Casimir inequalities for a spin-½ Heisenberg strip with six sites and one octagon per cell

Each cell n ∈ ℤ has spins aₙ, bₙ, cₙ, dₙ, fₙ and gₙ of length ½ (ħ = 1), and

H = Σₙ [aₙ·bₙ + aₙ·cₙ + bₙ·dₙ + fₙ·aₙ₊₁ + gₙ·bₙ₊₁ + cₙ·fₙ + dₙ·gₙ].

Bound the ground-state energy per cell, e, in exact rationals by adding angular momenta.

Bounds and percentage ranges are rounded outwards (lower ends down, upper ends up), but a fraction's decimal after ≈ is rounded to the nearest. The gap and percentages come from the printed bounds.

Averaged over n, let x = ⟨aₙ·bₙ⟩, y = ⟨aₙ·cₙ + bₙ·dₙ + fₙ·aₙ₊₁ + gₙ·bₙ₊₁⟩/4 and z = ⟨cₙ·fₙ + dₙ·gₙ⟩/2, so that e = x + 4y + 2z. A block here is two groups of spins, with one coupling inside each and one between them. The pairs in a group of total length A add up to [A(A + 1) − Σs(s + 1)]/2, and groups of lengths A ≥ B have a scalar product in [−B(A + 1), AB]. A block's lowest level, averaged over its images under the lattice's symmetries, is a linear inequality on the means, and a linear program combines these.

Single bonds give x ≥ −3/4, y ≥ −3/4 and z ≥ −3/4, so e ≥ −3/4 − 3 − 3/2 = −21/4 = −5.25.

Blocks of three spins:
- a₁·(b₁ + c₁) ≥ −½×(1 + 1), so x + y ≥ −1 (the last optimum had −3/2).
- a₂·(f₁ + c₂) ≥ −½×(1 + 1), so y ≥ −1/2 (was −3/4).
- c₁·(a₁ + f₁) ≥ −½×(1 + 1), so y + z ≥ −1 (was −3/2).
Then e = (x + y) + y + 2(y + z) ≥ −1 − 1/2 − 2 = −7/2 = −3.5. An optimal point is x = −1/2, y = −1/2, z = −1/2.

Blocks of four spins:
- a₂·(f₁ + b₂ + c₂) ≥ −½×(3/2 + 1), so x + 2y ≥ −5/4 (was −3/2).
Then e = (x + 2y) + 2(y + z) ≥ −5/4 − 2 = −13/4 = −3.25. An optimal point is x = −1/4, y = −1/2, z = −1/2. Such blocks of five or six gain nothing in x, y and z alone.

All two-group blocks of up to six among seven consecutive spins (ordered a₁, b₁, c₁, d₁, f₁, g₁, a₂, …), with 14 unknowns, stay at −13/4.

From above, take products of blocks in which two groups at full length are coupled to their least total spin. The projection theorem gives the moments, and a bond between blocks has their product. Periods of 1 and 2 cells were searched.
- Single spins, repeated every two cells: point a₁, d₁, f₁, b₂, c₂, g₂ up and b₁, c₁, g₁, a₂, d₂, f₂ down. Then x = −1/4, y = −1/4 and z = −1/4, so e ≤ −7/4 = −1.75.
- Pairs, repeated every cell: couple a₁ with b₁ to a singlet, so that ⟨a₁·b₁⟩ = −3/4; likewise c₁ with f₁; likewise d₁ with g₁. Then x = −3/4, y = 0 and z = −3/4, so e ≤ −9/4 = −2.25.
- Up to five spins, repeated every two cells: couple a₁ + f₁ (spin 1) with c₁ to total spin ½, pointing up, so that, for example, ⟨a₁·c₁⟩ = −1/2, ⟨aᶻ₁⟩ = 1/3 and ⟨cᶻ₁⟩ = −1/6; likewise b₁ + g₁ with d₁, pointing down; likewise a₂ + f₂ with c₂, pointing down; likewise b₂ + g₂ with d₂, pointing up. Then x = −1/9, y = (−4×1/2 − 4×1/9)/8 = −11/36 and z = −1/2, so e ≤ −7/3 ≈ −2.3333.

Numerically, weighted clusters of 13 spins certify e ≥ −2.928 (0.2 s for the best cluster tried), and a matrix-product state of bond dimension 32 certifies e ≤ −2.850 (0.9 s). The gap between the rational bounds −13/4 and −7/3 is 0.917, about 32% of |e| ≈ 2.850. By the numerical bounds, the rational lower bound's own error is 35 to 44% of that gap.

The matrix-product state has x = −0.3639, y = −0.3596 and z = −0.5239 (uncertified). Its excess over −13/4 is the sum of each inequality's slack times its multiplier:

inequality | slack | multiplier | product
x + 2y ≥ −5/4 | 0.1669 | 1 | 0.1669
y + z ≥ −1 | 0.1165 | 2 | 0.2330

These products, from the rounded means, add up to 0.3999.

With coupling J on the z bonds, e = x + 4y + 2Jz. The inequalities above give:

J | optimal x, y, z | e ≥
0 to 1 | −1/4, −1/2, −1/2 | −9/4 − J
1 to 4 | −3/4, −1/4, −3/4 | −7/4 − (3/2)J